Barta and Temple with polynomials for a linear-plus-quadratic potential in a ball

(a) A particle in the unit ball, with ψ = 0 on the boundary, has H = −∇² + V with V = −4r − 2r² (ħ²/2m = 1). E₀ is its lowest energy. Enclose E₀.
(b) As in (a), with V = −8r − 2r².
(c) As in (a), with V = −30r − 2r².

Bounds are rounded outwards (lower ones down, upper ones up), the second level without V is rounded down, and energy variances are rounded up. Gaps and percentages come from the rounded numbers as printed.

(a) The ground state has no node, so work among radial states. Here ∇²ψ = ψ″ + 2ψ′/r, with weight r².

If ψ > 0 inside, Barta's inequality gives E₀ ≥ inf U, where U = Hψ/ψ.

For ψ = (1 − r)(1 + r) = 1 − r², Hψ = 6 − 4r − 2r² + 4r³ + 2r⁴, and
  (1 − r)(1 + r)(U − 31/6) = 5/6 − 4r + 19r²/6 + 4r³ + 2r⁴ = (r − 1/3)²(419/72 + 16r/3 + 2r²) + (49/72)(r − 11/21)² ≥ 0
so E₀ ≥ 31/6 > 5.1666.

For ψ = (1 − r)(1 + r − 2r²/3) = 1 − 5r²/3 + 2r³/3, Hψ = 10 − 12r − 2r² + 20r³/3 + 2r⁴/3 − 4r⁵/3, and
  (1 − r)(3 + 3r − 2r²)(U − 32/5) = 54/5 − 36r + 26r² + 36r³/5 + 2r⁴ − 4r⁵ = (r − 1/2)²[r(1 − r)(6 + 4r) + r/5 + 211/64] + (9409/320)(r − 113/194)² ≥ 0
so E₀ ≥ 32/5 = 6.4.

Without V the second level of this sector is 4π² > 39. As
  V + 6 = 6 − 4r − 2r² = (1 − r)(6 + 2r) ≥ 0
H's second level is E₁ ≥ 39 − 6 = 33 = ρ. If E₁ ≥ ρ, then (H − E₀)(H − ρ) ≥ 0, so a state of mean energy η < ρ and variance σ² gives Temple's bounds η − σ²/(ρ − η) ≤ E₀ ≤ η.

For ψ = 1 − 2r² + r³, (H − 7)ψ = 5 − 16r + 12r² + r³ − 2r⁵. Averaging over the normalized measure, ⟨rⁿ⟩ = 3/(n + 3). Then
  ‖ψ‖² = ⟨1 − 4r² + 2r³ + 4r⁴ − 4r⁵ + r⁶⟩ = 1 − 12/5 + 1 + 12/7 − 3/2 + 1/3 = 31/210
  (ψ, (H − 7)ψ) = ⟨5 − 16r + 2r² + 38r³ − 40r⁴ + 8r⁵ + r⁶ + 4r⁷ − 2r⁸⟩ = 5 − 12 + 6/5 + 19 − 120/7 + 3 + 1/3 + 6/5 − 6/11 = 52/1155
  ‖(H − 7)ψ‖² = ⟨25 − 160r + 376r² − 374r³ + 112r⁴ + 4r⁵ + 65r⁶ − 48r⁷ − 4r⁸ + 4r¹⁰⟩ = 25 − 120 + 1128/5 − 187 + 48 + 3/2 + 65/3 − 72/5 − 12/11 + 12/13 = 853/4290
so η = 7 + (52/1155)/(31/210) = 2491/341 and σ² = (853/4290)/(31/210) − (104/341)² < 1.26. Thus E₀ ≥ 2491/341 − 1.26/(33 − 2491/341) > 7.2559.

So 7.2559 ≤ E₀ ≤ 7.3050, a gap of 0.50% of the kinetic energy (9.91). Numerically (uncertified) E₀ ≈ 7.26452. On the same scale the lower bounds 5.1666, 6.4000 and 7.2559 miss it by 21%, 8.7% and 0.087%, and the upper by 0.41%.

(b) For ψ = (1 − r)(1 + r) = 1 − r², Hψ = 6 − 8r − 2r² + 8r³ + 2r⁴, and
  (1 − r)(1 + r)(U − 27/8) = 21/8 − 8r + 11r²/8 + 8r³ + 2r⁴ = (r − 1/2)²(21/2 + 10r + 2r²) + 3r²/8 ≥ 0
so E₀ ≥ 27/8 = 3.375.

For ψ = (1 − r)(1 + r − r²/2) = 1 − 3r²/2 + r³/2, Hψ = 9 − 14r − 2r² + 12r³ − r⁴ − r⁵, and
  (1 − r)(2 + 2r − r²)(U − 23/6) = 31/3 − 28r + 15r²/2 + 121r³/6 − 2r⁴ − 2r⁵ = (r − 1/2)²[r(1 − r)(6 + 2r) + 32r/3 + 199/78] + (294/13)(r − 55/84)² ≥ 0
so E₀ ≥ 23/6 > 3.833.

As
  V + 10 = 10 − 8r − 2r² = (1 − r)(10 + 2r) ≥ 0
H's second level is E₁ ≥ 39 − 10 = 29 = ρ.

For ψ = 1 + 2r/3 − 3r² + 4r³/3, (H − 5)ψ = −4/(3r) + 13 − 82r/3 + 23r²/3 + 16r³ − 14r⁴/3 − 8r⁵/3. Averaging over the normalized measure, ⟨rⁿ⟩ = 3/(n + 3). Then
  ‖ψ‖² = ⟨1 + 4r/3 − 50r²/9 − 4r³/3 + 97r⁴/9 − 8r⁵ + 16r⁶/9⟩ = 1 + 1 − 10/3 − 2/3 + 97/21 − 3 + 16/27 = 40/189
  (ψ, (H − 5)ψ) = ⟨−4/(3r) + 109/9 − 44r/3 − 154r²/3 + 1084r³/9 − 481r⁴/9 − 392r⁵/9 + 302r⁶/9 + 16r⁷/9 − 32r⁸/9⟩ = −2 + 109/9 − 11 − 154/5 + 542/9 − 481/21 − 49/3 + 302/27 + 8/15 − 32/33 = 458/10395
  ‖(H − 5)ψ‖² = ⟨16/(9r²) − 104/(3r) + 2177/9 − 6580r/9 + 8134r²/9 + 28r³/3 − 8371r⁴/9 + 3880r⁵/9 + 2972r⁶/9 − 1712r⁷/9 − 572r⁸/9 + 224r⁹/9 + 64r¹⁰/9⟩ = 16/3 − 52 + 2177/9 − 1645/3 + 8134/15 + 14/3 − 8371/21 + 485/3 + 2972/27 − 856/15 − 52/3 + 56/9 + 64/39 = 5002/12285
so η = 5 + (458/10395)/(40/189) = 5729/1100 and σ² = (5002/12285)/(40/189) − (229/1100)² < 1.89. Thus E₀ ≥ 5729/1100 − 1.89/(29 − 5729/1100) > 5.128.

So 5.128 ≤ E₀ ≤ 5.209, a gap of 0.81% of the kinetic energy (9.98). Numerically (uncertified) E₀ ≈ 5.1942. On the same scale the lower bounds 3.375, 3.833 and 5.128 miss it by 18%, 14% and 0.66%, and the upper by 0.15%.

(c) For ψ = (1 − r)(1 + r) = 1 − r², Hψ = 6 − 30r − 2r² + 30r³ + 2r⁴, and
  (1 − r)(1 + r)(U + 21/2) = 33/2 − 30r − 25r²/2 + 30r³ + 2r⁴ = (r − 3/4)²(805/88 + 33r + 2r²) + (294/11)(r − 73/112)² ≥ 0
so E₀ ≥ −21/2 = −10.5.

As
  V + 32 = 32 − 30r − 2r² = (1 − r)(32 + 2r) ≥ 0
H's second level is E₁ ≥ 39 − 32 = 7 = ρ.

For ψ = 1 + r − 3r² + r³, (H + 7)ψ = −2/r + 25 − 35r − 53r² + 95r³ − 24r⁴ − 2r⁵. Averaging over the normalized measure, ⟨rⁿ⟩ = 3/(n + 3). Then
  ‖ψ‖² = ⟨1 + 2r − 5r² − 4r³ + 11r⁴ − 6r⁵ + r⁶⟩ = 1 + 3/2 − 3 − 2 + 33/7 − 9/4 + 1/3 = 25/84
  (ψ, (H + 7)ψ) = ⟨−2/r + 23 − 4r − 165r² + 172r³ + 195r⁴ − 364r⁵ + 165r⁶ − 18r⁷ − 2r⁸⟩ = −3 + 23 − 3 − 99 + 86 + 585/7 − 273/2 + 55 − 27/5 − 6/11 = 97/770
  ‖(H + 7)ψ‖² = ⟨4/r² − 100/r + 765 − 1538r − 1805r² + 8556r³ − 5033r⁴ − 8490r⁵ + 11709r⁶ − 4348r⁷ + 196r⁸ + 96r⁹ + 4r¹⁰⟩ = 12 − 150 + 765 − 2307/2 − 1083 + 4278 − 2157 − 12735/4 + 3903 − 6522/5 + 588/11 + 24 + 12/13 = 13521/2860
so η = −7 + (97/770)/(25/84) = −9043/1375 and σ² = (13521/2860)/(25/84) − (582/1375)² < 15.8. Thus E₀ ≥ −9043/1375 − 15.8/(7 + 9043/1375) > −7.75.

So −7.75 ≤ E₀ ≤ −6.57, a gap of 11% of the kinetic energy (10.9). Numerically (uncertified) E₀ ≈ −6.802. On the same scale the lower bounds −10.50 and −7.75 miss it by 34% and 8.7%, and the upper by 2.1%.